Three strictly correlated electrons in a nanocrystal of 13 cubes

In continuous space, the density ρ is constant on unit cubes, listed with their lowest corners: A (0,0,0) 0.3, B (1,1,0) 0.3, C (0,2,0) 0.2, D (1,2,0) 0.2, E (1,3,0) 0.1, F (2,0,1) 0.4, G (0,1,1) 0.2, H (1,1,1) 0.3, J (2,1,1) 0.3, K (0,2,1) 0.2, L (2,2,1) 0.2, M (0,3,1) 0.1, P (1,1,2) 0.2. Pairs at distance d repel with w = 1/d. V is the least mean repulsion of any plan, a joint distribution of the 3 positions with density ρ.

Bounds on V are rounded outwards (lower ones down, upper ones up). Gaps come from the printed numbers.

With ∫rρ = (4.4, 5, 3.6) and ∫r²ρ = 25.000, the mean d² of a pair is at most (25.000 − 57.32/3) ≈ 5.893, which would need a fixed centre of mass. As w is falling and convex in d², V ≥ 1.235.

A plan on cell centres becomes a continuous one, with the same distances, when all particles slide together across their cells. This one gives V ≤ 1.481:
probability | cells | d² | repulsion, rounded
0.1 | AHL | 3, 9, 2 | 0.5774 + 0.3333 + 0.7071 = 1.6178
0.2 | AJK | 6, 5, 5 | 0.4082 + 0.4472 + 0.4472 = 1.3026
0.1 | BEP | 4, 4, 8 | 0.5000 + 0.5000 + 0.3536 = 1.3536
0.1 | BJM | 2, 6, 8 | 0.7071 + 0.4082 + 0.3536 = 1.4689
0.1 | BLP | 3, 4, 3 | 0.5774 + 0.5000 + 0.5774 = 1.6548
0.2 | CFH | 9, 3, 2 | 0.3333 + 0.5774 + 0.7071 = 1.6178
0.2 | DFG | 6, 3, 5 | 0.4082 + 0.5774 + 0.4472 = 1.4328

For a lower bound, take any plan and round each coordinate up or down at random, independently and without bias, to a mesh of spacing h. That adds a variance of h²/6 on average, so if w″ ≤ κ the repulsion rises by at most κh²/6 for each pair and axis, or 3κh²/2 in all. Lowering 1/d to (3c² − d²)/(2c³) for d < c makes κ = 2/c³. Whatever the plan, each cell's weight goes equally to its corners, giving node occupations m. So for any potential u on the nodes, the rounded plan costs at least the mesh bound, Σmu + min(repulsion − Σu), minimized over all their configurations. For h = 1 and c = 2.5, with an optimal u rounded:
y = 0, z = 0, x = 0, 1: m = 0.0375, 0.0375; u = 0.038, 0.135
y = 1, z = 0, x = 0, 1, 2: m = 0.0375, 0.075, 0.0375; u = 0.157, 0.289, 0.282
y = 2, z = 0, x = 0, 1, 2: m = 0.025, 0.0875, 0.0625; u = 0.182, 0.327, 0.318
y = 3, z = 0, x = 0, 1, 2: m = 0.025, 0.0625, 0.0375; u = 0.092, 0.212, 0.202
y = 4, z = 0, x = 1, 2: m = 0.0125, 0.0125; u = 0.036, 0.034
y = 0, z = 1, x = 0, 1, 2, 3: m = 0.0375, 0.0375, 0.05, 0.05; u = 0.102, 0.218, 0.22, 0.093
y = 1, z = 1, x = 0, 1, 2, 3: m = 0.0625, 0.1375, 0.1625, 0.0875; u = 0.26, 0.415, 0.408, 0.245
y = 2, z = 1, x = 0, 1, 2, 3: m = 0.075, 0.175, 0.1625, 0.0625; u = 0.295, 0.451, 0.45, 0.281
y = 3, z = 1, x = 0, 1, 2, 3: m = 0.0625, 0.1, 0.0625, 0.025; u = 0.181, 0.316, 0.304, 0.166
y = 4, z = 1, x = 0, 1, 2: m = 0.0125, 0.025, 0.0125; u = 0.032, 0.088, 0.088
y = 0, z = 2, x = 2, 3: m = 0.05, 0.05; u = 0.185, 0.059
y = 1, z = 2, x = 0, 1, 2, 3: m = 0.025, 0.0875, 0.15, 0.0875; u = 0.211, 0.364, 0.359, 0.208
y = 2, z = 2, x = 0, 1, 2, 3: m = 0.05, 0.1125, 0.125, 0.0625; u = 0.245, 0.405, 0.396, 0.234
y = 3, z = 2, x = 0, 1, 2, 3: m = 0.0375, 0.0375, 0.025, 0.025; u = 0.144, 0.257, 0.257, 0.13
y = 4, z = 2, x = 0, 1: m = 0.0125, 0.0125; u = 0, 0.056
y = 1, z = 3, x = 1, 2: m = 0.025, 0.025; u = 0.174, 0.171
y = 2, z = 3, x = 1, 2: m = 0.025, 0.025; u = 0.197, 0.191
Rounded down, Σmu is 0.8589 and the minimum is 0.305, with particles at (2, 2, 1), (2, 2, 1) and (0, 1, 2).

Finer meshes, with upper bounds from sliding plans across cells of side h (the best of which stands for V in gap/V), give
h | nodes | c | mesh bound | 3κh²/2, rounded up | V ≥ | V ≤ | gap/V | time
1 | 52 | 2.5 | 1.163 | 0.192 | 0.971 | 1.481 | 37% | 0.04 s
1/2 | 235 | 2.2 | 1.266 | 0.071 | 1.195 | 1.364 | 12% | 1 s
None of these lower bounds beats the first one, from the moments.

Averages over the finest plan (uncertified):
one electron in | the others' centre | nearest neighbour
A, around (0.5, 0.5, 0.5) | (1.6, 2.1, 1.4) | 2.2
B, around (1.5, 1.5, 0.5) | (1.5, 1.7, 1.7) | 1.9
C, around (0.5, 2.5, 0.5) | (2.0, 1.4, 1.5) | 2.0
D, around (1.5, 2.5, 0.5) | (1.5, 1.0, 1.4) | 2.0
E, around (1.5, 3.5, 0.5) | (1.6, 1.2, 1.4) | 2.3
F, around (2.5, 0.5, 1.5) | (1.2, 2.1, 1.1) | 2.0
G, around (0.5, 1.5, 1.5) | (2.1, 1.7, 1.1) | 2.0
H, around (1.5, 1.5, 1.5) | (1.5, 1.9, 0.9) | 1.8
J, around (2.5, 1.5, 1.5) | (0.8, 1.8, 1.0) | 2.0
K, around (0.5, 2.5, 1.5) | (1.8, 1.1, 1.1) | 2.1
L, around (2.5, 2.5, 1.5) | (1.1, 1.4, 1.1) | 1.9
M, around (0.5, 3.5, 1.5) | (1.7, 1.3, 1.1) | 2.3
P, around (1.5, 1.5, 2.5) | (1.5, 1.7, 0.7) | 2.0